Bose–Bose mixture on the square-kagome lattice at filling 1/2 + 1/4

Each site of the infinite square-kagome lattice (a square array of squares of A sites, whose facing sides form triangles with a shared tip B) holds any number of bosons a and b, with n = n_a + n_b. An A site (2/3 of all) has 2 square bonds and 2 tip bonds, and a B site has 4 tip bonds.
H = −Σ_square K_ij − Σ_tip K_ij + Σ u_i, with K_ij = a_i†a_j + ¼b_i†b_j + h.c. and u = 20n_a(n_a − 1) + 40n_b(n_b − 1) + 10n_a n_b.
Bound e, the lowest energy per site at mean density ⟨n_a⟩ = 1/2 and ⟨n_b⟩ = 1/4.

Bounds and percentage ranges are rounded outwards (lower ends down, upper ends up). Gaps and other percentages come from the printed numbers.

Anderson's bound writes H as a sum of overlapping cluster Hamiltonians h, each at least its lowest level. A chemical potential handles the density: replacing u by v = u − 1.93n_b shifts e by −0.4825. Each h conserves N = Σ n, so small N can be diagonalized (levels at or near the minimum are rounded down, to certified floors). For the tail of large N, h is bounded by a sum of one-site floors, since K_ij ≤ κ_i + κ_j with κ = n_a + ¼n_b, and minimizing over the composition gives u ≥ (31/2)n² − 20n_a − 40n_b. Of the coefficients of n_a and n_b, the lower is used for n.
A square bond has h = −K₁₂ + ¼(v₁ + v₂). On |a, b⟩, |ab, 0⟩ (symmetrized) it is [−0.4825, −5/4; −5/4, 2.0175]. For N = 0…5 the lowest levels, with their (N_a, N_b), are 0, −1.0001 (1, 0), −1.0003 (1, 1), 0.522 (1, 2), 3.637 (2, 2), 14.387 (3, 2). For whole n the floor is 3.875n² − 10.7325n ≥ 9n − 24.3225 on each end, so h ≥ 9N − 48.645, which is at least 5.355 from N = 6 on.
A tip bond, from A to B, has h = −K₁₂ + ¼v₁ + ¼v₂. On |0, ab⟩, |b, a⟩, |a, b⟩, |ab, 0⟩ it is [2.0175, −1/4, −1, 0; −1/4, −0.4825, 0, −1; −1, 0, −0.4825, −1/4; 0, −1, −1/4, 2.0175]. For N = 0…5 the lowest levels, with their (N_a, N_b), are 0, −1.0001 (1, 0), −1.0003 (1, 1), 0.522 (1, 2), 3.637 (2, 2), 14.387 (3, 2). For whole n the floor is 3.875n² − 10.7325n ≥ 9n − 24.3225 on A and 3.875n² − 10.7325n ≥ 9n − 24.3225 on B, so h ≥ 9N − 48.645, which is at least 5.355 from N = 6 on.
So e ≥ 0.4825 + 2/3 × (−1.0003) + 4/3 × (−1.0003) ≥ −1.519.

Trial states bound e from above. The best Gutzwiller product of one-site states that was found has probabilities P(0), P(1), … ≈ 0.266, 0.718, 0.016, <0.001, … with |⟨a⟩| = 0.46 and |⟨b⟩| = 0.34 on A, and 0.266, 0.718, 0.016, <0.001, … with |⟨a⟩| = 0.46 and |⟨b⟩| = 0.34 on B. From its unrounded amplitudes, on-site energy 0.2251 and hopping −0.9628 give e ≤ −0.737. Products of clusters of 2 sites, holding 1/4 of the square bonds and 1/4 of the tip bonds, give −0.761. Those of 3 sites, holding 1/2 of the square bonds and 1/2 of the tip bonds, give −0.794.

In the table, a cluster's bonds first have equal weights within a class, each with its share of its ends. Then each u, n_a, n_b and bond gets its own weight. The chemical potential is optimized for every entry. Sectors up to the listed N (lower for a row's smaller clusters) are certified one by one, on symmetric states, which hold the lowest level by Perron–Frobenius. Gaps from the reweighted bounds to −0.794 are relative to T = 1.03, the size of the hopping energy in the cluster product.
clusters | sites | N ≤ | states in the largest sector | e ≥ (equal) | e ≥ (reweighted) | gap | seconds
bonds | 2, 2 | 18 | 100 | −1.518 | −1.518 | 70% | 2
pairs of adjacent bonds of one class | 3, 3, 3 | 10 | 225 | −1.229 | −1.213 | 41% | 2
triangles | 3 | 10 | 225 | −1.191 | −1.191 | 39% | 0.4
4-rings + tip bonds | 4, 2 | 12 | 952 | −1.394 | −1.394 | 58% | 2

At the optimum the 3-site cluster has N = 2 and 3 with weights 0.75 and 0.25. Thus −1.191 ≤ e ≤ −0.794, and the Gutzwiller bound is too high by 5.5% to 45% of T.

With the hopping scaled by s, using reweighted triangles:
s | e ≥ | Gutzwiller e ≤
1/4 | −0.263 | −0.149
1/2 | −0.549 | −0.318
3/4 | −0.856 | −0.513
5/4 | −1.570 | −0.995
3/2 | −1.973 | −1.285
2 | −2.831 | −1.949
As e is concave in s, the true hopping energy at s = 1 is at least (−2.831 + 0.794)/1 = −2.037 and at most (−0.794 + 0.263)/0.75 = −0.708.